A spin-6 Bose gas with collision energies 0, 1, 6, 5, 3, 4, 2: bounds for all particle numbers

N bosons of spin f = 6 share one spatial mode, so each has 13 states. With n_F the number of pairs of total spin F = 0, 2, 4, 6, 8, 10, 12,
H = n₂ + 6 n₄ + 5 n₆ + 3 n₈ + 4 n₁₀ + 2 n₁₂.
Bound the ground-state energy E_N for every N, and the energy per pair e = lim 2E_N/N².

Bounds are rounded outwards (lower ones down, upper ones up), and the certificate's constant and x_F terms down. Gaps and percentages come from the printed numbers.

The energy per pair is linear in the fractions x_F of pairs with each F, and any condensate bounds it from above. In one Zeeman state the x_F are squared Clebsch–Gordan coefficients, and the energies are about 2 for |6⟩, 2.957 for |5⟩, 2.842 for |4⟩, 3.360 for |3⟩, 3.733 for |2⟩, 3.136 for |1⟩ and 2.958 for |0⟩. The lowest has x = (0, 0, 0, 0, 0, 0, 1). Among all superpositions of two Zeeman states, the following have the two lowest interior minima. The state √p |5⟩ + √(1 − p) |4⟩ has (68/23) p² + (8693/3059) (1 − p)² + (112/23) p(1 − p), which is 58012/21781 ≤ 2.66343 at p = 415/947. The state √p |1⟩ + √(1 − p) |−1⟩ has at most 3.135854 p² + 3.135854 (1 − p)² + 4.484007 p(1 − p), which is at most 2.68893 at p = 1/2. A search over all 13 amplitudes finds nothing below the best of these, so e ≤ 2.00000, with x ≈ (0, 0, 0, 0, 0, 0, 1.000).

For k = 1, …, 12, the rank-k multipole's square, N + 2 Σ R_k(F) n_F with the 6j symbol R_k(F) = 13{6 6 F; 6 6 k}, isn't negative. So G_k = Σ R_k(F) x_F ≥ −1/(N − 1), which tends to 0. Minimizing over the x_F under such conditions bounds e from below. Start from e ≥ 0 at x₀ = 1, and each time impose the violated one that gains most. Only the closest runners-up are named, and bounds come from the unrounded minima.
1. G₅ = (−5236 x₀ − 578 x₂ + 2320 x₄ − 903 x₆ − 930 x₈ + 1749 x₁₀ + 484 x₁₂)/5236 is −1 there. Imposing G₅ ≥ 0 gives e ≥ 1.54425, at x₂ = 242/531 and x₁₂ = 289/531. In its place, G₃ (which was −1.0) would give 1.43589, G₁ (which was −1.0) would give 1.07692 and G₁₁ (which was −1.0) would give 1.00000.
2. G₈ = (49742 x₀ − 23902 x₂ + 17461 x₄ − 16485 x₆ + 18657 x₈ + 6193 x₁₀ + 121 x₁₂)/49742 is −0.218 there. Imposing G₈ ≥ 0 gives e ≥ 1.74906, at x₀ ≈ 0.0605, x₂ ≈ 0.1300 and x₁₂ ≈ 0.8095. In its place, G₁₀ (which was −0.16) would give 1.73271, G₆ (which was −0.044) would give 1.62264 and G₃ (which was −0.058) would give 1.59447.
3. G₁₁ = (−208012 x₀ + 100947 x₄ + 42504 x₆ + 5566 x₈ + 208 x₁₀ + x₁₂)/208012 is −0.0605 there. Imposing G₁₁ ≥ 0 gives e ≥ 1.99494, at x₀ ≈ 0.000005, x₂ ≈ 0.005047 and x₁₂ ≈ 0.994948. In its place, G₇ (which was −0.0073) would give 1.77333.
4. G₁₀ = (624036 x₀ − 222870 x₂ − 20976 x₄ + 254541 x₆ + 77694 x₈ + 4981 x₁₀ + 36 x₁₂)/624036 is −0.00174 there. Imposing G₁₀ ≥ 0 gives e ≥ 1.99981, at x₀ ≈ 0.000005, x₂ ≈ 0.000175 and x₁₂ ≈ 0.999820.
All 12 now hold. As Σ x_F = 1,
x₂ + 6 x₄ + 5 x₆ + 3 x₈ + 4 x₁₀ + 2 x₁₂ ≥ 1.999815 + 4.8 G₁₁ + 2.8 G₁₀ + 0.000185 x₀ + 0.000185 x₂ + 1.76489 x₄ + 0.877274 x₆ + 0.523139 x₈ + 1.973035 x₁₀,
so for every N, 1.999815 N(N − 1) − 7.6 N ≤ 2E_N ≤ 2 N(N − 1). This certificate is rounded.

Unrounded, the best condensate has, for k ≤ 8, G₁ ≈ 0.86, G₂ ≈ 0.63, G₃ ≈ 0.39, G₄ ≈ 0.21, G₅ ≈ 0.092, G₆ ≈ 0.034, G₇ ≈ 0.010, G₈ ≈ 0.0024. Its excess of 0.000185 over 1.999815 comes from the certificate's terms (multiplier times value in the unrounded state), led by 2.8·5.77×10⁻⁵ for G₁₀ (87%) and 4.8·4.81×10⁻⁶ for G₁₁ (12%). The other 1% is rounding.

Any q of the bosons have at least the q-particle ground energy, so that energy per pair also bounds e. It can be taken for the plain H, or after subtracting the best multiples of the G_k.
q | levels | e ≥, plain | e ≥, with G_k | gap | time
2 | 7 | 0.00000 | 1.99981 | 0.014% | 1 ms
3 | 25 | 1.50455 | 1.99989 | 0.0079% | 0.3 s
4 | 86 | 1.50455 | 1.99989 | 0.0079% | 0.6 s
6 | 676 | 1.84509 | 1.99999 | 0.00072% | 0.7 s
Gaps are shares of 309/91 − 2.00000, the gain over the mean pair energy. So 1.99999 ≤ e ≤ 2.00000, with the lower bound from the row q = 6, whose own certificate isn't printed.

At finite N, the bounds on E_N are:
N | ≥ (same certificate) | ≥ (linear program at this N) | ≤ (diagonalization) | ≤ (condensate)
4 | −3.3 | 6.4 | 9.1 | 12.0
5 | 0.9 | 12.0 | 18.4 | 20.0
6 | 7.1 | 19.2 | 27.7 | 30.0
8 | 25.5 | 38.4 | 55.4 | 56.0
9 | 37.7 | 50.5 | 72.0 | 72.0